The 6gφ level of OH⁸⁺ at R = 3 bohr

An electron in ℝ³ has H = −½Δ − 8/r_A − 1/r_B in atomic units, with A and B fixed 3 apart. In ξ = (r_A+r_B)/3 and η = (r_B−r_A)/3, 6gφ has axial angular momentum m = 3, one node in ξ and one node in η. We enclose the 6gφ eigenvalue E.

Bounds are rounded outwards (lower ones down, upper ones up). Gaps and percentages come from the printed numbers, unless stated otherwise.

At R = 0 the level is the 6g state of charge 9, at −9/8. 5fφ and 6gφ never cross, so at large R they end at −32/25 (n = 5 on A) and −8/9 (n = 6 on A), 6gφ with parabolic numbers n₁ = 1, n₂ = 1.

With E = −(2/9)p², 2r_Ar_B(H−E) splits into
X = −∂(ξ²−1)∂ + 9/(ξ²−1) + p²(ξ²−1) − 27ξ on ξ > 1 and Y = −∂(1−η²)∂ + 9/(1−η²) + p²(1−η²) − 21η on |η| < 1.
Let α be X's second eigenvalue, and β Y's second. Both grow with p, and they cancel at the p of 6gφ. So any p and λ with α ≥ λ ≥ −β prove E ≥ −(2/9)p², and the reverse inequalities prove the reverse.

For a lower bound take p = 2.22 and λ = −22, and put ν = 27/2p = 225/37 and x = 4.44(ξ−1). Expand in Laguerre functions, f = x^(3/2) e^(−x/2) Σ cₖLₖ⁽³⁾(x), whose squared norms go as the binomials C(k+3,3). X is the diagonal 8.88(k+2) − ν(ν−1) − 27, plus D†D with D = x d/dx + x/2 − 188/37, minus 19.98/(x+8.88). D†D is a sum of squares that link neighbouring k. The last term is −9/4 plus more squares, since f²x/(x+8.88) is the minimum of (f−d)² + xd²/8.88 over a second series d with coefficients dₖ. Dropping the squares that reach k ≥ 4 can only lower X + 22. It leaves a diagonal tail ≥ 15.1 and this form, exact in the proof and rounded here:
−20.39c₀² − 46.03c₁² − 26.28c₂² + 125.0c₃² + (3.581c₀ + 4c₁)² + 4(2.581c₁ + 5c₂)² + 10(1.581c₂ + 6c₃)² + 2.25(c₀ − d₀)² + 9(c₁ − d₁)² + 22.5(c₂ − d₂)² + 45(c₃ − d₃)² + 1.014(d₀ − d₁)² + 5.068(d₁ − d₂)² + 15.20(d₂ − d₃)².
Gaussian elimination, here and below on the exact form, gives the pivots 3.26 (d₀), −6.87 (c₀), 14.8 (d₁), 28.1 (c₁), 40.6 (d₂), 20.2 (c₂), 52.7 (d₃), 79.4 (c₃). Each negative one counts an eigenvalue under λ, and with one negative pivot, α ≥ −22.

On series Σ (2l+1)uₗPₗ⁽³⁾(η) of associated Legendre functions, Y − 22 has the form Σ C(l+3,6)[(2l+1)(l²+l−43)uₗ² + 21(l+4)(uₗ−uₗ₊₁)² + 4.9284(l+4)(l+5)(uₗ−uₗ₊₂)²/(2l+3)]. Dropping the squares that reach l ≥ 10 leaves a tail ≥ 67 and this symmetric 7×7 band matrix:
l | diagonal | to l+1 | to l+2 | pivot
3 | −39.33 | −147 | −30.67 | −39.3
4 | 99.81 | −1176 | −225.8 | 649
5 | 3450 | −5292 | −955.4 | 1739
6 | 25102 | −17640 | −3036 | 6589
7 | 116092 | −48510 | −8036 | 50213
8 | 395736 | −116424 | – | 327177
9 | 949592 | – | – | 899999
With one negative pivot, β ≥ 22 and E ≥ −(2/9)(2.22)² ≥ −1.096.

For an upper bound keep every square, but set the coefficients with k ≥ 4 or l ≥ 10 to zero, which can only raise α and β. At p = 2.2, λ = −22.3 and ν = 135/22, X + 22.3 gives
−20.87c₀² − 48.27c₁² − 32.69c₂² + 110.6c₃² + (3.636c₀ + 4c₁)² + 4(2.636c₁ + 5c₂)² + 10(1.636c₂ + 6c₃)² + 20(0.6364c₃)² + 2.25(c₀ − d₀)² + 9(c₁ − d₁)² + 22.5(c₂ − d₂)² + 45(c₃ − d₃)² + 1.023(d₀ − d₁)² + 5.114(d₁ − d₂)² + 15.34(d₂ − d₃)² + 35.80d₃²,
with pivots 3.27 (d₀), −6.94 (c₀), 14.9 (d₁), 27.6 (c₁), 40.7 (d₂), 9.99 (c₂), 86.9 (d₃), −444 (c₃), so α < −22.3. Y − 22.3 gives Σ C(l+3,6)[(2l+1)(l²+l−43.3)uₗ² + 21(l+4)(uₗ−uₗ₊₁)² + 4.84(l+4)(l+5)(uₗ−uₗ₊₂)²/(2l+3)]:
l | diagonal | to l+1 | to l+2 | pivot
3 | −41.98 | −147 | −30.12 | −42.0
4 | 76.86 | −1176 | −221.8 | 592
5 | 3340 | −5292 | −938.2 | 1424
6 | 24716 | −17640 | −2981 | 1871
7 | 114985 | −48510 | −7892 | −130141
8 | 411685 | −116424 | – | 459347
9 | 1.235×10⁶ | – | – | 1.21×10⁶
With 2 negative pivots, β < 22.3 and E < −1.075.

Keeping N Laguerre and L Legendre terms, and tuning p, gives these bounds on E. The spreads are the distances between the two bounds on α, and on β, at the true p.
N | L | α spread | β spread | lower | upper | gap/(−E) | time
0 | 0 | – | – | −2.67 | none | – | 5 ms
3 | 3 | 0.8 | 8 | −1.31 | −1.02 | 27% | 7 ms
3 | 5 | 0.8 | 0.6 | −1.114 | −1.072 | 3.9% | 8 ms
4 | 7 | 0.008 | 0.002 | −1.08701 | −1.08672 | 0.027% | 10 ms
5 | 9 | 2×10⁻⁵ | 2×10⁻⁶ | −1.08684112 | −1.08684058 | 5.0×10⁻⁵% | 8 ms
6 | 11 | 3×10⁻⁷ | 6×10⁻¹⁰ | −1.0868408341 | −1.0868408256 | 7.8×10⁻⁷% | 9 ms
The first row, with no squares, solves 12p + 13.5/p − 182.25/p² = 30.25. With long cuts but one whole group of squares omitted, the bound is −1.87 without 21(1−η) (72% too low), −1.36 without D†D (25% too low), −1.22 without p²(1−η²) (12% too low) and −1.113 without the differences of the dₖ (2.4% too low).

Uncertified, the eigenfunctions of X and Y for 6gφ have ⟨ξ⟩ = 2.589, ⟨ξ²⟩ = 8.003, ⟨η⟩ = 0.181 and ⟨η²⟩ = 0.223. So ⟨1/r_A⟩ = (2/3)(2.589 + 0.181)/(8.003 − 0.223) = 0.237, ⟨1/r_B⟩ = (2/3)(2.589 − 0.181)/(8.003 − 0.223) = 0.206. Their unrounded values give ⟨−½Δ⟩ = 1.02 and, by the virial theorem, dE/dR = 0.023.

Changing B's charge at R = 3, cuts that reach a gap of 0.01% before rounding give:
Z_B | p | N | L | E
0 | 2.0 | 5 | 7 | [−0.88896, −0.88888]
0.25 | 2.1 | 5 | 7 | [−0.93688, −0.93681]
0.5 | 2.1 | 5 | 7 | [−0.98585, −0.98577]
0.75 | 2.2 | 5 | 7 | [−1.0359, −1.0357]
1 | 2.2 | 5 | 7 | [−1.0869, −1.0868]
1.25 | 2.3 | 5 | 7 | [−1.1391, −1.1389]
1.5 | 2.3 | 5 | 7 | [−1.1922, −1.1921]